Sums of squares for the gap of a qutrit chain with a matrix-product ground state

On an infinite chain with the states |0⟩, |1⟩, |2⟩, Ω has amplitudes ⋯A(s₁)A(s₂)⋯, where
A(0) = [[0,1], [−1,1]]
A(1) = [[1,−1], [0,1]]
A(2) = [[1,1], [1,2]]
In H = Σhᵢ, each h projects 2 adjacent sites on the kernel of their density matrix in Ω. Bound the bulk gap Δ.

All bounds are rounded outwards (lower ones down, upper ones up). The percentage width comes from the printed bounds, as does the percentage after “at least”, which is rounded down.

The entries of A(s₁)A(s₂) give the 2-site states that occur in Ω:
(1,1): −|00⟩ + |02⟩ + |10⟩ + |11⟩ − |20⟩ + |21⟩ + 2|22⟩
(1,2): |00⟩ + |01⟩ + 2|02⟩ − 2|11⟩ − |12⟩ + 2|20⟩ + 3|22⟩
(2,1): −|00⟩ − |01⟩ − |10⟩ + |12⟩ − 2|20⟩ + |21⟩ + 3|22⟩
(2,2): 2|01⟩ + |02⟩ + |10⟩ + |11⟩ + 2|12⟩ + 3|20⟩ + |21⟩ + 5|22⟩
They span 4 of 9 dimensions. Products of length 2 span all 2×2 matrices and 3 sites have exactly 4 zero-energy states. So on any longer stretch those differ only by their end indices, and Ω is the infinite chain's only one. The range of h is the orthogonal complement, spanned by these vectors:
|02⟩ − |10⟩ + |11⟩ − |21⟩
|01⟩ + |10⟩ − |11⟩ + |12⟩ − |20⟩ − |21⟩
|00⟩ + |01⟩ − 2|02⟩ + |10⟩ − |12⟩ − |20⟩ − |21⟩ + |22⟩
3|01⟩ − |02⟩ − |10⟩ − |12⟩ − |20⟩ + |21⟩
4|00⟩ + |11⟩ − |20⟩ + 2|21⟩

The transfer map E(X) = ΣA(s)XA(s)ᵀ is [[2,0,0,3], [1,3,0,2], [1,0,3,2], [2,1,1,6]] on X₁₁,X₁₂,X₂₁,X₂₂. From (x − 1)(x − 2)(x − 3)(x − 8) = 0 its top eigenvalue is λ = 8, with left eigenvector L = [[2,1], [1,5]] and right R = [[1,1], [1,2]]. The next in modulus is 3, so the correlation length is 1.02.

One site has density matrix [[11,4,22], [4,10,24], [22,24,91]]/112. A single mode Σₓe^(ikx)(Oₓ − ⟨O⟩)Ω is orthogonal to Ω, so Δ is at most its energy f/S, where f and S are the Fourier sums over all x of ⟨O₀†HOₓ⟩ and of the connected Cₓ = ⟨O₀†Oₓ⟩. Cₓ and S come from unrounded values:
O | ⟨O⟩ | C₀, C₁, C₂ | f | k | S | Δ ≤
|0⟩⟨0| | 11/112 | 0.0886, −23/12544, −71/50176 | 0.09464 − 0.03744 cos k | 0 | 0.08076 | 0.709
|0⟩⟨1| | 1/28 | 69/784, 45/3136, 0.00472 | 0.09101 − 0.003496 cos k | 0 | 0.1315 | 0.666
|0⟩⟨2| | 11/56 | 0.774, 5/392, 87/6272 | 0.673 − 0.198 cos k | 0 | 0.847 | 0.561
|1⟩⟨0| | 1/28 | 19/196, 45/3136, 0.00472 | 0.1066 − 0.01443 cos k | 0 | 0.1405 | 0.657
|1⟩⟨1| | 5/56 | 255/3136, 3/392, 13/6272 | 0.09887 − 0.01559 cos k | 0 | 0.1022 | 0.815
|1⟩⟨2| | 3/14 | 601/784, −11/3136, −43/50176 | 1.003 − 0.2370 cos k | 0 | 0.7577 | 1.02
|2⟩⟨0| | 11/56 | 187/3136, 5/392, 87/6272 | 0.0418 − 0.0115 cos k | 0 | 0.133 | 0.228
|2⟩⟨1| | 3/14 | 17/392, −11/3136, −43/50176 | 0.04167 − 0.01775 cos k | 0 | 71/2058 | 0.694
|2⟩⟨2| | 13/16 | 39/256, 9/256, 9/1024 | 0.1501 − 0.01540 cos k | 0 | 63/256 | 0.548
Optimizing a plane wave of one tensor B that replaces the A's on 1, 2, 3, 4, 5 sites (8, 24, 72, 216, 648 parameters, 2 s) gives Δ ≤ 0.1648, 0.1631, 0.16293, 0.16291, 0.16291 at k = 0.

Lower bounds. Let εₘ be the least nonzero level of m consecutive terms with open ends. Terms more than 1 apart commute, so their products are ≥ 0, and ‖h‖ ≤ 1. Squaring the block and adding its translates, as Knabe did, then gives Δ ≥ (mεₘ − 1)/(m − 1), which no length below makes positive. Gosset and Mozgunov's weights j(m + 1 − j) on the terms give (25/21)(ε₄ − 1/5) at m = 4. More flexibly, a semidefinite program makes Σᵢⱼhᵢhⱼ/(m − |i − j|) − γΣhᵢ/m + Y⊗1 − 1⊗Y ≥ 0 on the block, where Y acts on the excited states of m − 1 terms, within each class of strings that they connect. Over all translates Y cancels and only distant products are missing, so H² ≥ γH and Δ ≥ γ.
m | largest matrix | εₘ ≥ | Gosset–Mozgunov | unknowns in Y | γ | seconds
2 | 27 | 0.3359 | none | 15 | fails (≈ −0.031) | <0.01
3 | 81 | 0.2578 | none | 276 | 0.1566 | 0.1
4 | 243 | 0.2225 | 3/112 | 3003 | 0.16203 | 9.7

What mattered at m = 3. Each version of that inequality is limited by a worst block state (uncertified), whose products at distance 0, 1, … add up to about the best γ, in units of its energy. With Y = 0 it has 23, 50, 27% of its energy on successive terms, whereas Y forces equal shares.
version | products by distance | γ
Y = 0 | 1.000, −1.114, 0.006 | none
no products beyond distance 1 | 1.0000, −0.9198 | 0.0801
full | 1.000, −0.854, 0.011 | 0.1566

So 0.16203 ≤ Δ ≤ 0.16291, a width of 0.54% of the upper bound. The level ε₄ exceeds Δ by at least 36%. A ring of 9 sites has gap 0.16283 (uncertified).